The fifth ²S level of Ar¹⁵⁺, by projecting the repulsion

Ar¹⁵⁺ has three electrons around a clamped point nucleus of charge Z = 18. In the continuum, H = Σᵢ(pᵢ²/2 − 18/rᵢ) + Σᵢ<ⱼ 1/rᵢⱼ hartree. The sector ²S has spin 1/2, L = 0 and even parity, with multiplets at E₁ ≤ E₂ ≤ …. Enclose E₅.

Bounds and ranges are rounded outwards (lower ends down, upper ends up), with levels without repulsion and the blocks' levels rounded down. The shares kept and each step's gap come from the printed numbers.

Without repulsion the orbitals lie at −162/n², and ²S begins with 1s²2s at −364.5; 1s²3s at −342; 1s²4s at −334.125; 1s²5s at −330.48; 1s²6s at −328.5; 1s²7s at −327.307. So E₅ ≥ −328.5. As Z → ∞ the fifth level becomes 1s²6s. The hydrogenic Slater integrals of 1s²6s, in units of Z, are F⁰ = 5/8 for 1s²; F⁰ = 0.02634, G⁰ = 6.746×10⁻⁴ for 1s6s.

For a projector P on pair functions, Cauchy–Schwarz gives 1/r₁₂ ≥ P(P r₁₂ P)⁻¹P (Bazley). With a single function this replaces ⟨1/r₁₂⟩ by 1/⟨r₁₂⟩. At Z = 18 the three pairs of 1s²6s ²S are:
pair | number | ⟨1/r₁₂⟩ | ⟨r₁₂⟩ | share kept
1s² ¹S | 1 | F⁰ = 11.25 | 0.1215 | 73%
1s6s ³S | 3/2 | F⁰ − G⁰ = 0.4620 | 3.002 | 72%
1s6s ¹S | 1/2 | F⁰ + G⁰ = 0.4863 | 3.001 | 69%
Summed over pairs, that keeps 8.90 of a repulsion of 12.2.

Let P cover all pairs from 1s–6s, so that an electron outside this set feels no repulsion. Lower all omitted orbitals of each l to the first of them, written for instance ≥7s (Fox). This comparison Hamiltonian splits into blocks. The inner block, with all three in the set, has 70 states, starting at −349.787, −330.447, −323.816, −320.780 and −319.153. The others have infinitely degenerate levels. Here are the lowest few, one for each symmetry of the core, which is named by its largest component:
1s² ¹S + ≥7s: −315.411 − 162/49 ≥ −318.718
1s + ≥2p, ≥2p: −162.000 − 162/4 − 162/4 ≥ −243.000
No such block undercuts −319.153, so E₅ ≥ −319.153.

Next we add hydrogenic shells or compact orbitals r^(l+j) exp(−36r), j = 0, 1, …, whose one-electron levels are also replaced by lower bounds. Compact (1,1) means one s and one p in all. At each step E₅ lies above the lesser of the two block columns, and below full CI in the same orbitals, all verified in interval arithmetic. Gaps are relative to 12.000, the best CI energy's rise above −328.5, and times leave out the integrals and the other moves.
step | added | states | inner block's fifth level | lowest other block | CI | gap | seconds | other moves tried, and their gaps
1 | 1s–6s | 70 | −319.153 | ¹S + ≥7s at −318.718 | −316.126 | 25% | 0.06 | –
2 | compact (1,1) | 119 | −317.374 | ¹S + ≥7s at −316.942 | −316.178 | 10% | 0.04 | 7s: 23%
3 | compact (2,2,1) | 212 | −317.017 | ¹S + ≥7s at −316.590 | −316.226 | 6.6% | 0.07 | 7s: 7.9%
4 | 7s | 289 | −316.985 | ¹S + ≥8s at −315.814 | −316.440 | 4.5% | 0.09 | compact (3,3,2,1): 5.4%; 2p: 6.6%
5 | compact (3,3,2,1) | 504 | −316.865 | ¹S + ≥8s at −315.704 | −316.453 | 3.4% | 0.1 | 8s: 4.3%; 2p: 4.5%
6 | compact (5,4,3,2) | 1036 | −316.791 | ¹S + ≥8s at −315.648 | −316.465 | 2.7% | 0.2 | 8s: 3.2%; 2p: 3.4%
7 | compact (7,6,5,4,3) | 2974 | −316.710 | ¹S + ≥8s at −315.584 | −316.476 | 2.0% | 0.4 | 8s: 2.5%; 2p: 2.7%
8 | 8s | 3270 | −316.697 | ¹S + ≥9s at −315.052 | −316.491 | 1.7% | 0.4 | 2p: 1.9%
9 | 9s | 3596 | −316.691 | ¹S + ≥10s at −314.672 | −316.497 | 1.6% | 0.5 | 2p: 1.7%
10 | 10s | 3954 | −316.690 | ¹S + ≥11s at −314.391 | −316.500 | 1.6% | 3.2 | 2p: 1.6%
Thus −316.690 ≤ E₅ ≤ −316.500, from step 10.

These diagnostics are uncertified, and use unrounded values. The last CI state's repulsion of 11.8 comes mainly from the pair symmetries below. The fourth column is the share that the projection misses in each step's own CI state. The last is how far the fifth inner level, whichever state that then is, falls if this symmetry's repulsion is dropped.
symmetry | pairs | repulsion | missed at steps 1–10 | fall
¹S | 1.50 | 11.2 | 24%, 6.7%, 3.7%, 3.4%, 2.4%, 1.9%, 1.3%, 1.3%, 1.3%, 1.3% | 11.2
³S | 1.50 | 0.637 | 32%, 22%, 15%, 5.7%, 3.6%, 1.9%, 1.1%, 0.73%, 0.60%, 0.53% | 0.631
In all 0.15 is missed, 98% of it in ¹S pairs, against a last gap of 0.190. Traces aside, the CI state (in brackets, the inner block's) has 3.000 (3.000) s electrons, and in unscreened orbitals it includes 82% (86%) 1s²6s, 12% (8.3%) 1s²7s, 4.1% (3.5%) 1s²5s and 0.98% (0.64%) 1s²8s.

The ²S continuum starts at the lowest ¹S level of Ar¹⁶⁺, which a separate calculation puts in [−312.91, −312.90]. So E₅ is bound by 3.59 to 3.79 hartree (97.6 to 103.2 eV). Step 10's other eigenvalues put E₁ in [−346.670, −346.496], E₂ in [−327.747, −327.570], E₃ in [−321.261, −321.081] and E₄ in [−318.292, −318.107]. With the inner block's next level in place of its fifth, the lower bound on E₆ first clears −316.500 at step 4, with −316.016, and reaches −315.728 at step 10, which proves E₆ − E₅ ≥ 0.772.

Beyond first order, Δ = E₅ + (73/72)Z² − 0.67701Z lies in [−0.377, −0.186]. Projection and CI at other charges give:
Si¹¹⁺, Z = 14 (1s–10s + 25 compact): E₅ in [−189.575, −189.434], Δ in [−0.331, −0.189]
Fe²³⁺, Z = 26 (1s–10s + 25 compact): E₅ in [−668.246, −667.968], Δ in [−0.460, −0.181]